N-representability conditions beyond T1 and T2: 7 electrons in 6 orbitals of the methyleneamidogen radical with its C–N bond stretched to 1.85 Å

The methyleneamidogen radical (CH₂N, SMILES C=[N]), with its C–N bond stretched from 1.21 to 1.85 Å. It lies in the yz plane. We keep 7 electrons in 6 localized ROHF/6-31G orbitals of the doublet, and freeze the other 8. Filled in the mean field: 1 = s(N), 2 = σ(C–N), 3 = πx(C–N). Half filled: 4 = py(N). Empty: 5 = πx*(C–N), 6 = σ*(C–N).

H = Σ h_pq E_pq + ½ Σ (pq|rs)(E_pq E_rs − δ_qr E_ps), where E_pq = a_p†a_q + b_p†b_q, and a and b annihilate up and down electrons. Our bounds are for this finite model, defined by these rounded integrals, with h_pq = h_qp, (pq|rs) = (qp|rs) = (rs|pq) and all others zero. All energies are in millihartree.
h11 = −3957, h22 = −3220, h33 = −3210, h44 = −3528, h55 = −2493, h66 = −3230, h12 = −244, h16 = 107, h26 = 522, h35 = 521
(11|11) = 703, (11|22) = 414, (11|33) = 554, (11|44) = 661, (11|55) = 348, (11|66) = 573, (22|22) = 589, (22|33) = 425, (22|44) = 422, (22|55) = 469, (22|66) = 534, (33|33) = 511, (33|44) = 528, (33|55) = 384, (33|66) = 503, (44|44) = 691, (44|55) = 346, (44|66) = 558, (55|55) = 513, (55|66) = 434, (66|66) = 618
(12|12) = 33, (13|13) = 99, (14|14) = 132, (15|15) = 32, (16|16) = 90, (23|23) = 28, (24|24) = 15, (25|25) = 37, (26|26) = 155, (34|34) = 26, (35|35) = 121, (36|36) = 24, (45|45) = 8, (46|46) = 29, (56|56) = 24
(11|12) = −6, (11|16) = 36, (11|26) = −162, (11|35) = −171, (22|12) = 34, (22|16) = −65, (22|26) = 51, (22|35) = 18, (33|12) = 19, (33|16) = −18, (33|26) = −86, (33|35) = −109, (44|12) = 20, (44|16) = −10, (44|26) = −147, (44|35) = −149, (55|12) = 9, (55|16) = −36, (55|26) = 71, (55|35) = 60, (66|12) = 28, (66|16) = −41, (66|26) = −74, (66|35) = −75
(12|16) = −52, (12|26) = −12, (12|35) = −3, (13|15) = −56, (13|23) = 18, (13|25) = 1, (13|36) = −12, (13|56) = 9, (14|24) = 17, (14|46) = −17, (15|23) = −11, (15|25) = −4, (15|36) = 5, (15|56) = −7, (16|26) = −9, (16|35) = −15, (23|25) = 19, (23|36) = −9, (23|56) = 23, (24|46) = −19, (25|36) = 15, (25|56) = 21, (26|35) = 110, (34|45) = −14, (36|56) = −5

We want a narrow window on the energy E of the lowest doublet. What should we reach for if even the three-index conditions T1 and T2 aren't enough? The variational 2-RDM (two-electron reduced density matrix) lower bound, or bootstrap, is a semidefinite program. Its unknowns are the one- and two-body moments (expectation values), and it minimizes ⟨H⟩ under conditions that the true state meets. The moments that it finds, the minimizer, need not be those of any state. They can be taken real, and averaged over spin rotations and the changes of orbitals' signs that leave H unchanged. For an open shell, averaging over rotations makes the program smaller but the bound weaker. We start with the sum rules ⟨N⟩ = 7, ⟨E_pq N⟩ = 7⟨E_pq⟩ and ⟨S²⟩ = ¾, and with ⟨O†O⟩ ≥ 0 for every O that removes two electrons (the P condition), adds two (Q) or moves one (G). Once we have added the three-index conditions, we set a target for the gap. At each step we try several further conditions, and keep the cheapest that meets the target, or else the cheapest that gains at least three quarters as much as the best.

For orbital 1, say, α1 = a1†a1, β1 = b1†b1, α1′ = 1 − α1, n1 = E11, m1 = 2 − n1, S1 is its spin, and s1 and d1 project on single and double occupation. A configuration lists the number of electrons in each orbital. The upper bound comes from a trial state, here the lowest doublet eigenvector, at −14339.051. Its main configurations, with their weights rounded down, are 222100 60.1%, 221110 19.0%, 211111 7.7%, 220120 6.6%, 212101 2.9%, 202102 1.1%. Numbers are computed in floating point unless they are called proved. Proved bounds are rounded outwards. Unproved energies and gains can be off by 1 in their last digit, as we round them so that they add up. Working uses the printed numbers, an expectation value given without working uses the unrounded moments, and a 0 may be a small number rounded.

P, Q and G give −14356.035, which leaves a gap of 16.984. We show a few of the moments, rounded, in units of 10⁻³. We mostly pick ones that differ a lot from the trial state's, or that a test below depends on.
moment | meaning | trial state | minimizer
d6 | σ*(C–N) doubly occupied | 23 | 37
m2n6 | holes in σ(C–N) times electrons in σ*(C–N) | 196 | 231
S2·S5 | spin correlation of σ(C–N) and πx*(C–N) | 19 | 28
S4·S6 | spin correlation of py(N) and σ*(C–N) | 22 | 39
E62 | an electron from σ(C–N) to σ*(C–N) | −282 | −274
E42E64 | electrons from σ(C–N) to py(N) and from py(N) to σ*(C–N) | 301 | 339
E62E53 | electrons from σ(C–N) to σ*(C–N) and from πx(C–N) to πx*(C–N) | −307 | −398
Against the trial state, the minimizer changes the terms of H that move no electrons by +9.00. Among the others, it saves most on moving two electrons from σ(C–N) and πx(C–N) to πx*(C–N) and σ*(C–N) (−18.79), then an electron from σ(C–N) to σ*(C–N) (−6.21).

Erdahl's T1 condition is ⟨O†O + OO†⟩ ≥ 0 for any sum O of products of three annihilators. The three-body terms cancel. T2 is like T1, but for products of a creator followed by two annihilators. The negative eigenvalues of the whole T1 matrix, over spin orbitals, add up to −334 in those units, with most weight on products of the orbitals 246 (16%), 256 (15%), 345 (10%) and 236 (9%). Those of T2 add up to −1595, led by 6†26 (5%), 2†25 (5%), 6†36 (5%) and 6†56 (5%).

To find the numbered tests, we scan thousands of simple inequalities at the minimizer, and pick a few that it breaks, favouring short ones with a large estimated gain.

(1) This tests the amplitude for moving an electron from σ(C–N) to σ*(C–N) with the T1 operators u = a2b4a6, v = a2b2a4 and w = a4a6b6, writing (u,v) for ⟨u†v + vu†⟩.
(u,u) = ⟨α2β4α6 + α2′β4′α6′⟩ = ⟨α2′ − α2′β4 − α2′α6 + β4α6⟩ = 81 − 31 − 79 + 29 = 0
(v,v) = ⟨α2β2α4 + α2′β2′α4′⟩ = ⟨α4 + α2′β2′ − α2′α4 − β2′α4⟩ = 501 + 34 − 50 − 31 = 454
(w,w) = ⟨α4α6β6 + α4′α6′β6′⟩ = ⟨1 − α4 − α6 − β6 + α4α6 + α4β6 + α6β6⟩ = 1000 − 501 − 85 − 85 + 55 + 29 + 37 = 450
(u,v) = ⟨a6†b4†b2a4⟩ = 67
(u,w) = ⟨−a4†b6†b4a2⟩ = −67
(v,w) = ⟨a6†b6†b2a2⟩ = −147
For O = 9u − v + w, (O,O) = 81(0) + 454 + 450 − 18(67) + 18(−67) − 2(−147) = −1214, which is impossible. The trial state gives 560.

(2) W = 3 S2·S6 − 5 S4·S6 vanishes unless σ*(C–N) has an unpaired electron. If only orbital 2 has one too, W ≥ −9/4, and if only 4 has, W ≥ −5/4. If both have, W is −½ in the quartet and −3 or 4 in the doublets. So W ≥ −3 s6.
⟨3 s6 + 3 S2·S6 − 5 S4·S6⟩ = 3(97) + 3(−65) − 5(39) = −99, which is impossible. The trial state gives 71.

T2′ extends T2 by letting each of its two squares add its own single annihilators, on any of the same orbitals, to O.
Adding all of T1, which costs 2695, leaves 6.518. Adding all of T2′ as well, which costs 30201, leaves 1.577.

Step 1. Together they give −14340.628, which leaves a gap of 1.577. We set a target of 0.15. The unit is now 10⁻⁴.
moment | meaning | trial state | minimizer
m3n5 | holes in πx(C–N) times electrons in πx*(C–N) | 5870 | 5696
S2·S4 | spin correlation of σ(C–N) and py(N) | −359 | −392
S4·S6 | spin correlation of py(N) and σ*(C–N) | 225 | 254
E62 | an electron from σ(C–N) to σ*(C–N) | −2822 | −2795
E62E53 | electrons from σ(C–N) to σ*(C–N) and from πx(C–N) to πx*(C–N) | −3067 | −3217
Against the trial state, the minimizer changes the terms of H that move no electrons by +0.62. Among the others, it saves most on moving two electrons from σ(C–N) and πx(C–N) to πx*(C–N) and σ*(C–N) (−2.92).

We can ask that a few orbitals have a positive reduced density matrix, with only the electron numbers and spins that the other orbitals can complete. Its higher moments are new unknowns, shared with any other condition on those orbitals. Three-positivity is ⟨O†O⟩ ≥ 0 for every O with terms of degree one and three, with the three-body moments as new unknowns.
A condition's cost is its number of Lagrange multipliers: one for an equation or inequality, and r(r + 1)/2 for each spin block with r rows, which makes 2034 for P, Q and G. Its least eigenvalue is that of its matrix at the current minimizer, in the moments' units, with a row for each distinct product of operators. Its gain is the rise in the bound when we add it and solve again. A density matrix has a row for each allowed state. Higher moments are chosen to make the least eigenvalue as large as possible, even where kept conditions share them.
To search for good orbitals for a type and size of condition, we find its least eigenvalue on up to 20 sets, and try those where it is lowest.
condition | cost | least eigenvalue | gain
density matrix of {3,5,6} | 104 | −0.10 | 0.004
density matrix of {1,2,3,5} | 846 | −0.11 | 0.106
density matrix of {1,3,5,6} | 846 | −0.08 | 0.047
density matrix of {2,3,5,6} | 846 | −0.55 | 0.617
density matrices of all triples | 2080 | −0.10 | 0.012
three-positivity on {2,3,5,6} | 5732 | −12 | 0.477
three-positivity on {1,2,3,5,6} | 21330 | −18 | 1.373
three-positivity on {2,3,4,5,6} | 21330 | −14 | 0.557
We keep three-positivity on {1,2,3,5,6}, and the gap falls to 0.204.

Step 2. The unit is now 10⁻⁵.
moment | meaning | trial state | minimizer
s4 | py(N) singly occupied | 100000 | 99960
S2·S4 | spin correlation of σ(C–N) and py(N) | −3588 | −3733
S4·S6 | spin correlation of py(N) and σ*(C–N) | 2249 | 2435
E61E53 | electrons from s(N) to σ*(C–N) and from πx(C–N) to πx*(C–N) | 6910 | 7080
E62E53 | electrons from σ(C–N) to σ*(C–N) and from πx(C–N) to πx*(C–N) | −30667 | −30901

The Brillouin conditions are ⟨[H, E_pq]⟩ = 0, which holds in any eigenstate.
condition | cost | least eigenvalue | gain
Brillouin conditions | 15 | – | 0.000
density matrix of {3,4,5} | 104 | −0.14 | 0.000
density matrix of {1,2,4,6} | 846 | −0.26 | 0.020
density matrix of {2,3,4,5} | 846 | −1.1 | 0.026
density matrix of {2,3,5,6} | 846 | −0.08 | 0.036
three-positivity on {1,2,4,6} | 5732 | −2.1 | 0.008
three-positivity on {1,2,4,5,6} | 21330 | −2.1 | 0.012
three-positivity on {2,3,4,5,6} | 21330 | −11 | 0.034
We keep the density matrix of {2,3,5,6}, and the gap falls to 0.168.

Step 3.
moment | meaning | trial state | minimizer
S2·S4 | spin correlation of σ(C–N) and py(N) | −3588 | −3698
S3·S4 | spin correlation of πx(C–N) and py(N) | 6230 | 6348
S4·S6 | spin correlation of py(N) and σ*(C–N) | 2249 | 2405
E61E53 | electrons from s(N) to σ*(C–N) and from πx(C–N) to πx*(C–N) | 6910 | 7096
E62E53 | electrons from σ(C–N) to σ*(C–N) and from πx(C–N) to πx*(C–N) | −30667 | −30832

condition | cost | least eigenvalue | gain
density matrix of {3,4,5} | 104 | −0.20 | 0.000
density matrix of {1,2,4,6} | 846 | −0.25 | 0.020
density matrix of {1,3,4,5} | 846 | −0.07 | 0.000
density matrix of {2,3,4,5} | 846 | −1.1 | 0.023
three-positivity on {1,2,4,6} | 5732 | −2.1 | 0.008
three-positivity on {1,2,4,5,6} | 21330 | −2.1 | 0.011
three-positivity on {2,3,4,5,6} | 21330 | −8.0 | 0.027
We keep the density matrix of {2,3,4,5}, and the gap falls to 0.145.

These three additions cost 23022, and meet the target. Leaving out each addition in turn would lose 0.799, 0.033 and 0.023. With our additions but without T2′, the gap would be 1.243. For the member of the multiplet with Sz = S, which S₊ annihilates, instead of the average over rotations, P, Q, G, T1 and T2′ alone would leave 0.778.

For the conditions that we kept, the Lagrange multipliers write H as a constant plus terms with nonnegative expectation values (a sum-of-squares certificate, too long to print). Rounding them and the trial state, checking in exact arithmetic and rounding the result outwards proves −14339.197 ≤ E ≤ −14339.051.
Evaluating the certificate in the trial state shows where the remaining gap is, rounded so as to add up: 0.115 in all of T2′, 0.024 in three-positivity on {1,2,3,5,6}, 0.002 in the density matrix of {2,3,5,6} and 0.004 in the density matrix of {2,3,4,5}. The other conditions have under 0.001 each.